16 bosons with linear attraction and Coulomb repulsion in 2D

In the 2D continuum (ħ = 1), 16 bosons have H = Σ pᵢ²/2 + Σ (1/(4rᵢⱼ) + rᵢⱼ), with 120 pairs. Bound the lowest energy E at zero total momentum.

Final and intermediate bounds are rounded outwards (lower ones down, upper ones up), with their coefficients rounded in the safe direction. Gaps come from the printed numbers.

1. Hall and Post's identity. At zero total momentum Σ pᵢ² = Σ (pᵢ − pⱼ)²/16, so H is 1/8 of a sum over pairs of h = −∇² + 2/r + 8r.

2. A Coulomb envelope. Positive powers of r are convex in 1/r, so they lie above their tangents, and −∇² − g/r ≥ −g²/(2ℓ + 1)² at angular momentum ℓ.
Touching at r = 0.6, h ≥ −∇² + 9.6 − 0.88/r ≥ 9.6 − 0.88²/1 ≥ 8.825.
So E ≥ 15·8.825 = 1059/8 ≥ 132.37.

3. Local energies. If φu > 0 and Q = r(h − ε)(φu)/φ ≥ 0, then h ≥ ε at that angular momentum, by Barta's inequality. The polynomial u is the series solution of Q = 0, cut off and rounded down.
ε = 9.7, φ = exp(−2r): Q = −ru″ − (1 − 4r)u′ + (4 − 13.7r + 8r²)u.
Then u = 1 + 4r gives Q ≥ 18.3r − 46.8r² + 32r³ ≥ 0, as 46.8² ≤ 4·18.3·32.
ε = 10.6, φ = exp(−2.6r): Q = −ru″ − (1 − 5.2r)u′ + (4.6 − 17.36r + 8r²)u.
Then u = 1 + 4.6r + 6.9r² gives Q ≥ 0.12r + 31.6r² − 83.0r³ + 55.2r⁴ ≥ 0, as 83.0² ≤ 4·31.6·55.2.
ε = 10.9, φ = exp(−3.2r): Q = −ru″ − (1 − 6.4r)u′ + (5.2 − 21.14r + 8r²)u.
Then u = 1 + 5.2r + 9.79r² + 8.25r³ gives Q ≥ 0.02r + 0.042r² + 35.93r³ − 96.09r⁴ + 66r⁵ ≥ 0, as 96.09² ≤ 4·35.93·66.
ε = 11.11, φ = exp(−4r): Q = −ru″ − (1 − 8r)u′ + (6 − 27.11r + 8r²)u.
Then u = 1 + 6r + 14.22r² + 17.57r³ + 11.84r⁴ gives Q ≥ 0.01r + 0.05r² + 0.1558r³ + 87.357r⁴ − 180.43r⁵ + 94.72r⁶ ≥ 0, as 180.43² ≤ 4·87.357·94.72.
The first polynomial gives E ≥ 15·9.7 = 145.5, and the last E ≥ 15·11.11 = 166.65.

4. A trial state. With all 16 in exp(−r²/2), the relative motion has the oscillator energy 15, half of it kinetic, and Σ⟨1/rᵢⱼ⟩ = 120·√(π/2) ≤ 150.40 and Σ⟨rᵢⱼ⟩ = 120·√(π/2) ≤ 150.40.

5. The upper bound. Stretching that state by t gives ⟨H⟩ ≤ 15/(2t²) + 37.6/t + 150.4t. At t = 0.64, E ≤ 173.32.

Result: 166.65 ≤ E ≤ 173.32. Relative to the trial state's kinetic energy, (15/2)/0.64² ≈ 18.3, the gaps are 224% (Coulomb envelope), 152% (first polynomial) and 36.4% (last polynomial). The pair's numerical solution, which guided each ε, would give 169.91 (uncertified).

Second case. 16 bosons have H = Σ pᵢ²/2 + Σ (1/(2rᵢⱼ) + rᵢⱼ), with 120 pairs.

1. Hall and Post's identity. At zero total momentum Σ pᵢ² = Σ (pᵢ − pⱼ)²/16, so H is 1/8 of a sum over pairs of h = −∇² + 4/r + 8r.

2. A Coulomb envelope.
Touching at r = 0.76, h ≥ −∇² + 12.16 − 0.6208/r ≥ 12.16 − 0.6208²/1 ≥ 11.774.
So E ≥ 15·11.774 = 176.61.

3. Local energies.
ε = 12.4, φ = exp(−2r): Q = −ru″ − (1 − 4r)u′ + (6 − 16.4r + 8r²)u.
Then u = 1 + 6r gives Q ≥ 43.6r − 90.4r² + 48r³ ≥ 0, as 90.4² ≤ 4·43.6·48.
ε = 13.2, φ = exp(−2.1r): Q = −ru″ − (1 − 4.2r)u′ + (6.1 − 17.61r + 8r²)u.
Then u = 1 + 6.1r + 11r² gives Q ≥ 1.22r + 60.0r² − 145r³ + 88r⁴ ≥ 0, as 145² ≤ 4·60.0·88.
ε = 13.7, φ = exp(−3r): Q = −ru″ − (1 − 6r)u′ + (7 − 22.7r + 8r²)u.
Then u = 1 + 7r + 17r² + 19r³ gives Q ≥ 0.3r + 1.1r² + 145r³ − 296r⁴ + 152r⁵ ≥ 0, as 296² ≤ 4·145·152.
ε = 13.9, φ = exp(−3.4r): Q = −ru″ − (1 − 6.8r)u′ + (7.4 − 25.46r + 8r²)u.
Then u = 1 + 7.4r + 19.9r² + 26.3r³ + 17.7r⁴ gives Q ≥ 0.02r + 0.796r² + 0.486r³ + 102.0r⁴ − 240.3r⁵ + 141.6r⁶ ≥ 0, as 240.3² ≤ 4·102.0·141.6.
The first polynomial gives E ≥ 15·12.4 = 186, and the last E ≥ 15·13.9 = 208.5.

4. A trial state. As in the last case.

5. The upper bound. Stretching that state by t gives ⟨H⟩ ≤ 15/(2t²) + 75.2/t + 150.4t. At t = 0.79, E ≤ 226.03.

Result: 208.5 ≤ E ≤ 226.03. Relative to the trial state's kinetic energy, (15/2)/0.79² ≈ 12.0, the gaps are 412% (Coulomb envelope), 334% (first polynomial) and 146% (last polynomial). The pair's numerical solution would give 214.55 (uncertified).